Zero-point energy of SeI₂ with the exact kinetic energy

In SeI₂, let ρ₁ and ρ₂ be the vectors from the central Se to the two I atoms, in units of 2.54 Å, and θ the angle between them. Put uᵢ = 1/|ρᵢ|, zᵢ = 1 − uᵢ and d = cos θ + 0.262. With the commonest isotopes and the centre of mass removed, in cm⁻¹,

H = −0.02059(∇₁² + ∇₂²) − (0.1808∇₁ + 0.1808∇₂)² + V₁ + V₂ + 0.02059(u₁² + u₂²)(454000d² + 47000d³) + W,
Vᵢ = 257000zᵢ² − 415000zᵢ³ + 30000000zᵢ⁶,
W = 70000z₁z₂ − 8000(z₁u₁d + z₂u₂d).

The potential was fitted to B3LYP/def2-TZVPP gradients near equilibrium, except for the sixth powers, which were added to keep each Vᵢ above most of its quadratic term. The rounded numbers define H. Bound the lowest of its levels E₀ ≤ E₁ ≤ … with zero angular momentum and no exchange symmetry imposed. All claims are about this model, not about experiment.

Bounds, including any figure marked "at least", are rounded outwards (lower ones down, upper ones up), and the coefficients of inequalities in the safe direction. Gaps and percentages come from the printed bounds.

Three steps lead to a solvable operator below H. The term with the sum of gradients is the central Se atom's kinetic energy, which is nonnegative and is dropped. By Sturm's theorem Vᵢ ≥ 209000zᵢ². And completing squares, 70000z₁z₂ ≥ −35000(z₁² + z₂²) and −8000zᵢuᵢd ≥ −8540zᵢ² − 91000·0.02059uᵢ²d².

At zero angular momentum ψ depends only on the lengths ρᵢ and on c = cos θ, and on ρ₁ρ₂ψ each −∇ᵢ² acts as −∂²/∂ρᵢ² + uᵢ²L², with L² = −∂_c(1 − c²)∂_c. What is left therefore separates, since both bonds see the same angular operator L² + 363000d² + 47000d³. Its lowest levels λ are at least 580.62, 1742.13 and 2902.26, as found in Legendre polynomials with the potential among high degrees replaced by its minimum.

Each bond is then a Kratzer problem k(−∂²/∂ρ² + λu²) + Dz², with levels D(1 − g/n²) for g = D/k and n = v + ½ + √(g + λ + ¼), v = 0, 1, …. For Se–I, k = 0.02059 and D = 209000 − 35000 − 8540 = 165460, so g ≈ 8035940 and the lowest has n − √g ≈ 0.602453 and an energy of at least 70.3. Adding the two bonds' energies at the same λ, for quanta (v₁, v₂, angular), gives E₀ ≥ 140.6 from (0, 0, 0), E₁ ≥ 188.4 from (0, 0, 1), E₂ ≥ 236.12 from (0, 0, 2) and E₃ ≥ 257.2 from (0, 1, 0) (0.98 s).

That bound on E₀ is 128 under the best upper bound below, or 48% of E₀. In the best trial state below (uncertified), the central atom's kinetic energy accounts for 76 of it, the lowered stretching curves for 22 and the cross terms for 20; the other 10 is gained by relaxing the state.

Temple's inequality needs a bound on E₁ above E₀ ≈ 269.0, and 188.4 is below it. Call the separable operator H₀. The levels of H₀ + t(H − H₀) rise with t, so a lower bound at one t holds at all larger t, and for H. If at some t a level's Ritz value is under the known bound on the next, Lehmann's method bounds that level and all lower ones from below. Starting from the separable state (0, 1, 1), with 520 functions (32 s):

t | known | Ritz value of the level beneath, at this t | new bounds
0.06 | E₆ ≥ 304.97 | 301.6 | E₅ ≥ 301.5
0.14 | E₅ ≥ 301.5 | 296.0 | E₄ ≥ 295.9, E₃ ≥ 293.5
0.24 | E₃ ≥ 293.5 | 289.5 | E₂ ≥ 289.4
0.6 | E₂ ≥ 289.4 | 287.1 | E₁ ≥ 287

Now take ρ₁^2197.4 exp(−2196ρ₁) ρ₂^2197.4 exp(−2196ρ₂) (1 − cos θ)^237(1 + cos θ)^138 times a polynomial in ρ₁, ρ₂ and cos θ. All integrals are rational multiples of its norm (4.2 s). The Ritz energy ε is an upper bound, and with E₁ ≥ 287 and the variance σ², Temple's lower bound is ε − σ²/(287 − ε), provided that the denominator is positive.

degree | functions | ε | σ² | Temple's bound | gap/E₀
0 | 1 | 280.2 | 3401 | below 0 | –
2 | 10 | 270.0 | 476.4 | 241.9 | 10%
4 | 35 | 269.2 | 59.60 | 265.7 | 1.3%
6 | 84 | 269.04 | 6.459 | 268.67 | 0.14%
8 | 165 | 269.027 | 0.6367 | 268.991 | 0.013%
10 | 286 | 269.0264 | 0.05922 | 269.0230 | 0.0013%

So 269.0230 ≤ E₀ ≤ 269.0264 for SeI₂. The harmonic frequencies of this H are 234.343, 231.399 and 73.123, and half their sum, 269.4325, is too high by at least 0.40. The best state has ⟨zᵢ⟩ = 0.000951 and ⟨d⟩ = 0.00015, uncertified.

Gaps and ratios use the printed bounds unless stated. Intermediate decimals and uncertified values are each rounded from full precision, but the half sum and the gain from relaxing use the printed ones. The final lower bound is the row of degree 10.